The dipole moment μ_y of anisole from density matrices under an energy cap

Anisole, C₇H₈O, has the SMILES COc1ccccc1, whose order numbers its heavy atoms. Its heavy atoms are held planar, with these (x, y, z) in Å and their images under x → −x: C1 (0, 0.23, 2.69), O2 (0, −0.78, 1.70), C3 (0, −0.40, 0.39), C4 (0, 0.92, −0.06), C5 (0, 1.19, −1.43), C6 (0, 0.15, −2.36), C7 (0, −1.17, −1.91), C8 (0, −1.45, −0.55), H on C1 (0.89, 0.87, 2.62), H on C1 (0, −0.28, 3.65). The other hydrogens lie on the outer bisectors, with C–H = 1.09 Å. π means odd in x. Ĥ is the Coulomb Hamiltonian of 8 of its 10 valence π electrons (50 electrons in all are frozen) in 8 orbitals: π₂² π₃² π₄² π₅² of Hartree–Fock (RHF) in 6-31G, and the 4 virtual π combinations closest to the STO-3G space. Its rounded integrals define a finite-basis problem, not the continuum one. Energies are in mEh, with totals counted from E(RHF) = −344.447 Eh. The Fock levels are π₂ −525 (19% on C3), π₃ −463 (32% on O2), π₄ −340, π₅ −309 (29% on C6), π₆ 232 (32% on C5), π₇ 238 (33% on C3), π₈ 459 (17% each on C6 and C7) and π₉ 643 (51% on H). Percentages are uncertified weights of orbitals on atoms (all H together) and, below, of vectors in excitations i → a of the RHF determinant (only the largest are listed).

ψ is the lowest of 1764 ¹A′ states (in Cs), and A is the dipole moment μ_y, Σqy over all charges q, about the centre of nuclear charge (in D). Operators are projected on these states. Enclose ⟨A⟩ in ψ by semidefinite programs over the 1108 elements of the one- and two-electron density matrices, given the electron number N, the spin S and an upper bound U on the energy. Bounds are rounded outwards. Widths are taken from the printed bounds; other table entries, intermediate steps and diagnostics use unrounded values.

The one-electron matrix of A has the rounded eigenvalues −6.44, −5.15, −4.03, −1.42, 0.3, 1.65, 5, 6.32, and the frozen electrons add 2.89. Filling the unrounded ones from either end with 4 pairs gives A₋ = −31.2 ≤ A ≤ A₊ = 29.5. Shell by shell, RHF gives 2.8913 (frozen electrons) − 2×0.6048 (π₂) − 2×0.2686 (π₃) + 2×0.0328 (π₄) + 2×0.2120 (π₅) ≈ 1.634. Every state has ⟨O†O⟩ ≥ 0 for O ~ aa (D), a†a† (Q) and a†a (G), and ⟨O†O + OO†⟩ ≥ 0 for aaa (T1). For O ~ a†a that keep its spin and spatial symmetry, the eigenstate ψ also obeys 28 Brillouin equations ⟨[Ĥ, O]⟩ = 0 (B) and, being the lowest, stability, ⟨[O†, [Ĥ, O]]⟩ ≥ 0 (St). So ⟨A⟩ lies between the extremes of A over all density matrices that pass these tests and have ⟨Ĥ⟩ ≤ U; no gap is needed. With U = −71.17, from full CI, verified dual solutions give these intervals, whose widths are in units of 0.0239, the distance from RHF's 1.6341 to the uncertified true 1.6580:
conditions | largest block | seconds | energy ≥ | ⟨A⟩ | width
D and occupations ≤ 2 | 36 | 1.6 | −1866 | [−28.3, 29.5] | 2400
DQ | 36 | 1.8 | −308 | [−4.9, 7.4] | 510
DQG | 64 | 4.3 | −84 | [−0.3, 3.6] | 160
DQG + B | 64 | 4.5 | −84 | [0.9, 2.4] | 63
DQG + T1 | 168 | 11 | −73.8 | [0.7, 2.6] | 79
DQG + T1 + B | 168 | 11 | −73.8 | [1.40, 1.91] | 21

B removes 62% of the DQG width. It cannot raise the energy bound, since the relaxed set is closed under orbital rotations. T1 takes the distance from that bound to U from 12.83 to 2.63, for which a square-root law predicts a width of 3.9×√(2.63/12.83) ≈ 1.8; it is 1.9. Keeping occupations between 0 and 2, DQG + B gives [0.7, 2.6] without D, [0.7, 2.6] without Q and [−3.4, 5.8] without G.

On states of this N and S, with the squares O†O sorted by O's spin, the DQG certificates read, with rounded multipliers, A + 0.3 ⪰ 0.0782(U − Ĥ) + squares, whose mean in ψ includes 47% from singlet G, 28% from triplet G and 11% from singlet D; and 3.6 − A ⪰ 0.0779(U − Ĥ) + squares, whose mean in ψ includes 46% from singlet G, 29% from triplet G and 12% from singlet D. DQG's extreme one-electron density matrices (uncertified) differ most in:
element | of A | at the minimum | in ψ | at the maximum
π₅–π₆ | 3.14 | −0.131 | −0.010 | 0.122
π₄–π₇ | 3.1 | −0.104 | 0.013 | 0.114
π₅–π₇ | 1 | −0.026 | 0.014 | 0.051
π₄–π₆ | 0.94 | −0.042 | −0.008 | 0.022
The minimum has |⟨[Ĥ, O]⟩| = 150 for the rotation of π₅ into π₆, and a violated doublet T1 condition, led by a(π₄) a(π₄) a(π₆). The maximum has |⟨[Ĥ, O]⟩| = 150 for the rotation of π₅ into π₆, and a violated doublet T1 condition, led by a(π₄) a(π₄) a(π₆).

Looser caps give these intervals, beside the extremes over genuine states under the same cap:
cap U | all ¹A′ states (uncertified) | DQG | DQG + B | DQG + B + St
none | – | [−31.2, 29.5] | [−27.7, 24.7] | [−13.6, 13.7]
0 (RHF) | [−3.0, 6.3] | [−3.4, 6.7] | [−0.5, 3.8] | [−0.5, 3.8]
−66.6 (CISD) | [0.5, 2.8] | [−0.6, 3.9] | [0.8, 2.5] | [0.8, 2.5]
−71.17 (full CI) | [1.625, 1.691] | [−0.3, 3.6] | [0.9, 2.4] | [0.9, 2.4]

Under the RHF and CISD caps, DQG + B gives a narrower interval than perfect knowledge of which density matrices belong to states would. With no cap, B and St leave 45% of DQG's interval, and B alone 86%. Every interval contains the RHF value, 1.634, so the direction of the correlation shift is not decided. ⟨A⟩ is positive, as DQG + B is the first to prove.